Certified correlations of the spin-(3/2, ½) XXZ chain

Each cell n ∈ ℤ has spins aₙ and bₙ of lengths 3/2 and ½ (ħ = 1), and

H = Σₙ [aˣₙbˣₙ + aʸₙbʸₙ + bˣₙaˣₙ₊₁ + bʸₙaʸₙ₊₁ + 2 (aᶻₙbᶻₙ + bᶻₙaᶻₙ₊₁)].

Bound the mean of O = aˣₙaˣₙ₊₁ + aʸₙaʸₙ₊₁, averaged over n, in every ground state, and then other correlations.

Bounds, including those on probabilities, are rounded outwards (lower ones down, upper ones up). Widths and probabilities come from the printed bounds.

The spectrum of O runs from about −2.803 to about 2.803. A matrix-product state of bond dimension χ = 16 has energy at most U = −3.24647 per cell. A ground state of H is a trial state for H + tΣₙO, so if that operator's energy is at least L(t), then t⟨O⟩ ≥ L(t) − U.

For t = 0.25, that operator is the sum of the translates of

K = 0.5 (aˣ₁bˣ₁ + aʸ₁bʸ₁) + 0.5 (aˣ₂bˣ₂ + aʸ₂bʸ₂) + 0.5 (bˣ₁aˣ₂ + bʸ₁aʸ₂) + 0.5 (bˣ₂aˣ₃ + bʸ₂aʸ₃) + 0.1 aᶻ₁bᶻ₁ + 1.9 aᶻ₂bᶻ₂ + 1.9 bᶻ₁aᶻ₂ + 0.1 bᶻ₂aᶻ₃ + 0.125 (aˣ₁aˣ₂ + aʸ₁aʸ₂) + 0.125 (aˣ₂aˣ₃ + aʸ₂aʸ₃).

The lowest sectors of K begin at −3.203 for total Sᶻ = ±3/2, −3.224 for ±5/2 and −3.235 for ±7/2. So ⟨O⟩ ≥ (−3.235 + 3.24647)/0.25 ≥ 0.045.

For t = −0.25, take

K = 0.5 (aˣ₁bˣ₁ + aʸ₁bʸ₁) + 0.5 (aˣ₂bˣ₂ + aʸ₂bʸ₂) + 0.5 (bˣ₁aˣ₂ + bʸ₁aʸ₂) + 0.5 (bˣ₂aˣ₃ + bʸ₂aʸ₃) + 0.32 aᶻ₁bᶻ₁ + 1.68 aᶻ₂bᶻ₂ + 1.68 bᶻ₁aᶻ₂ + 0.32 bᶻ₂aᶻ₃ − 0.125 (aˣ₁aˣ₂ + aʸ₁aʸ₂) − 0.125 (aˣ₂aˣ₃ + aʸ₂aʸ₃).

The lowest sectors of K begin at −3.243 for total Sᶻ = ±3/2, −3.269 for ±5/2 and −3.2711 for ±7/2. So ⟨O⟩ ≤ (−3.272 + 3.24647)/(−0.25) ≤ 0.103.

Averaged over translations, any state's density matrix on the consecutive sites a₁, b₁, a₂, b₂, a₃, b₃ (written a₁…b₃) has equal marginals on its first and last four spins. Minimizing the energy over all such matrices, at round values of t picked with hindsight from the optimization below, gives:

t | L(t) | ⟨O⟩
−0.2 | −3.2623 | ≤ 0.080
−0.1 | −3.2541 | ≤ 0.077
−0.05 | −3.2503 | ≤ 0.077
0.05 | −3.2435 | ≥ 0.059
0.1 | −3.2404 | ≥ 0.060
0.2 | −3.2348 | ≥ 0.058

With t optimized for each side, and shown rounded, the interval closes as follows. Each row rests on separate certificates, which are not printed. Widths are fractions of the operator's spectral range.

best cluster tried of each length, by L(0) | L(0) | best t (lower, upper) | ⟨O⟩ | width | time
a₁b₁a₂ | −3.284 | 0.669, −0.385 | 0.009 to 0.182 | 3.1% | 0.07 s
a₁…b₂ | −3.2535 | 0.106, −0.27 | 0.058 to 0.179 | 2.2% | 0.1 s
a₁…a₃ | −3.24681 | 0.080, −0.073 | 0.060 to 0.079 | 0.34% | 0.5 s
a₁…b₃ | −3.24676 | 0.0826, −0.076 | 0.061 to 0.076 | 0.27% | 1 s

Without any U, a₁…b₃ allows −2.537 to 2.537; with U = −2.99999 (χ = 1), −0.315 to 0.698; with U = −3.24611 (χ = 2), 0.057 to 0.079.

The same method bounds other means. The last two columns, from the density matrix that gives L(0) and from the trial state, are uncertified.

operator | spectral range | proved on a₁…b₃ | width | at L(0) | trial state
aˣₙbˣₙ + aʸₙbʸₙ | 2 | −0.255 to −0.231 | 1.2% | −0.243 | −0.243
aᶻₙbᶻₙ | 1.5 | −0.6942 to −0.6857 | 0.57% | −0.6900 | −0.6903
(aᶻₙ)² | 2 | 2.164 to 2.176 | 0.60% | 2.170 | 2.170
aᶻₙaᶻₙ₊₁ | 4.5 | 2.119 to 2.137 | 0.40% | 2.128 | 2.129
aˣₙaˣₙ₊₁ + aʸₙaʸₙ₊₁ | 5.606 | 0.061 to 0.076 | 0.27% | 0.068 | 0.064
bᶻₙbᶻₙ₊₁ | 0.5 | 0.2090 to 0.2142 | 1.0% | 0.2116 | 0.2117
bˣₙbˣₙ₊₁ + bʸₙbʸₙ₊₁ | 1 | 0.0186 to 0.0229 | 0.43% | 0.0207 | 0.0195
aᶻₙbᶻₙ₊₁ | 1.5 | −0.676 to −0.664 | 0.80% | −0.670 | −0.670
aˣₙbˣₙ₊₁ + aʸₙbʸₙ₊₁ | 2 | −0.031 to −0.007 | 1.2% | −0.020 | −0.010

These averages over n have consequences. The spin aₙ has z component ±3/2 with mean probability 95.7 to 96.3%.